Local energies of the spin-3/2 Ising chain with a field along x

Each site n ∈ ℤ has a spin Sₙ of length 3/2 (ħ = 1), and

H = Σₙ [−SᶻₙSᶻₙ₊₁ − 2.25 Sˣₙ].

Bound the ground-state energy per site, e, by Barta's inequality with Jastrow functions.

Bounds are rounded outwards (lower ones down, upper ones and ⟨H⟩ up). Gaps come from the printed bounds.

No off-diagonal element in the z basis is positive. The ground state is then nonnegative, so for any ψ > 0, e is an average of the local energy Hψ/ψ per site over configurations, and at least its minimum. For spins of length s and z component m, put ψ = φ Π √binomial(2s, s + m). A step from m to m ± 1 then contributes s ∓ m in place of a square root. Single and double arrows are m = ±½ and ±3/2.

For φ = 1 the local energy is −5.625 on the repeated pattern ⇑, −3.625 on ↑, −4.125 on ⇑↑, −2.625 on ⇑↓ and −4.625 on ⇑⇑↑, and a search of all patterns finds nothing lower than −5.625.

For φ = Πₙ u^((Sᶻₙ)²), lowering Sᶻₙ multiplies φ by u^(−2Sᶻₙ + 1) (with the values before the move).

pattern | local energy | at u = 5/4
⇑ | −2.25 − 3.375u⁻² | −4.4100
↑ | −2.5 − 1.125u² | −4.2578
⇑↑ | −1.875 − 1.6875u⁻² − 0.5625u² | −3.8339
⇑↓ | −0.375 − 1.6875u⁻² − 0.5625u² | −2.3339
⇑⇑↑ | −2 − 2.25u⁻² − 0.375u² | −4.0259

Each piece of the local energy depends on at most two consecutive spins, so a configuration is a path through overlapping words, and the lowest is a cycle. The table shows a few, including the lowest from a search of them all, the pattern ⇑, so e ≥ −4.41. In units of 1/3200, the pieces that depend on a word's last spin and on none later add up to −14112 on ⇑⇑, −15225 on ⇑↑, −10425 on ⇑↓, 288 on ⇑⇓, −9312 on ↑⇑, −13625 on ↑↑, −12025 on ↑↓, −4512 on ↑⇓, −4512 on ↓⇑, −12025 on ↓↑, −13625 on ↓↓, −9312 on ↓⇓, 288 on ⇓⇑, −10425 on ⇓↑, −15225 on ⇓↓, −14112 on ⇓⇓. With V equal to −1113 on ⇑, 0 on ↑, 0 on ↓, −1113 on ⇓, adding V(word without its first spin) − V(word without its last) brings each to −14112 or more.

For φ = Πₙ u^((Sᶻₙ)²) v^(2 SᶻₙSᶻₙ₊₁), lowering Sᶻₙ multiplies φ by u^(−2Sᶻₙ + 1) v^(−2Sᶻₙ₋₁ − 2Sᶻₙ₊₁).

pattern | local energy | at u = 10/9, v = 10/9
⇑ | −2.25 − 3.375u⁻²v⁻⁶ | −3.7028
↑ | −0.25 − 2.25v⁻² − 1.125u²v² | −3.7872
⇑↑ | −0.75 − 1.6875u⁻²v⁻² − 1.125v⁻⁶ − 0.5625u²v⁶ | −3.7618
⇑↓ | 0.75 − 1.6875u⁻²v² − 1.125v⁶ − 0.5625u²v⁻⁶ | −3.4234
⇑↑↑ | −7/12 − 1.125u⁻²v⁻² − 1.5v⁻⁴ − 0.75u²v⁴ | −3.7169

With words of three spins, the search finds no cycle below the pattern ↑, so e ≥ −3.7872.

A matrix-product state of bond dimension 32 gives e ≤ −3.566. Each row below optimizes one factor for every product of z components of its type and of even degree. The factors printed above were simplified, so a row of the same type can do better. A gap is the distance to −3.566 as a fraction of |e| ≈ 3.566.

products | factors | e ≥ | gap | some lowest patterns | ⟨H⟩ in ψ | time
one site | 1 | −4.328 | 21% | ⇑, ↑ | −3.141 | 0.01 s
pairs, distance ≤ 1 | 2 | −3.754 | 5.3% | ⇑, ↑, ⇑↑ | −3.533 | 0.01 s
pairs, distance ≤ 2 | 3 | −3.690 | 3.5% | ⇑⇑↑, ⇑⇑↓, ⇑↑↑ | −3.5580 | 0.02 s
pairs, distance ≤ 3 | 4 | −3.658 | 2.6% | ⇑↑, ⇑⇑↑↑, ↑⇓⇓⇓ | not computed | 0.1 s
degree ≤ 4, distance ≤ 2 | 12 | −3.633 | 1.9% | ⇑, ↑, ⇑⇑↓ | −3.5583 | 0.3 s
degree ≤ 4, distance ≤ 3 | 23 | −3.611 | 1.3% | ⇑, ⇑↑, ⇑⇓ | not computed | 3 s

So local energies and that state give −3.611 ≤ e ≤ −3.566. The lower bound comes from the optimized factors of the row “degree ≤ 4, distance ≤ 3”, by a separate certificate that is not printed. For comparison, locally translation-invariant density matrices on three spins give e ≥ −3.624 (0.06 s), a gap of 0.058, which is 1.3 times wider than the 0.045 of local energies.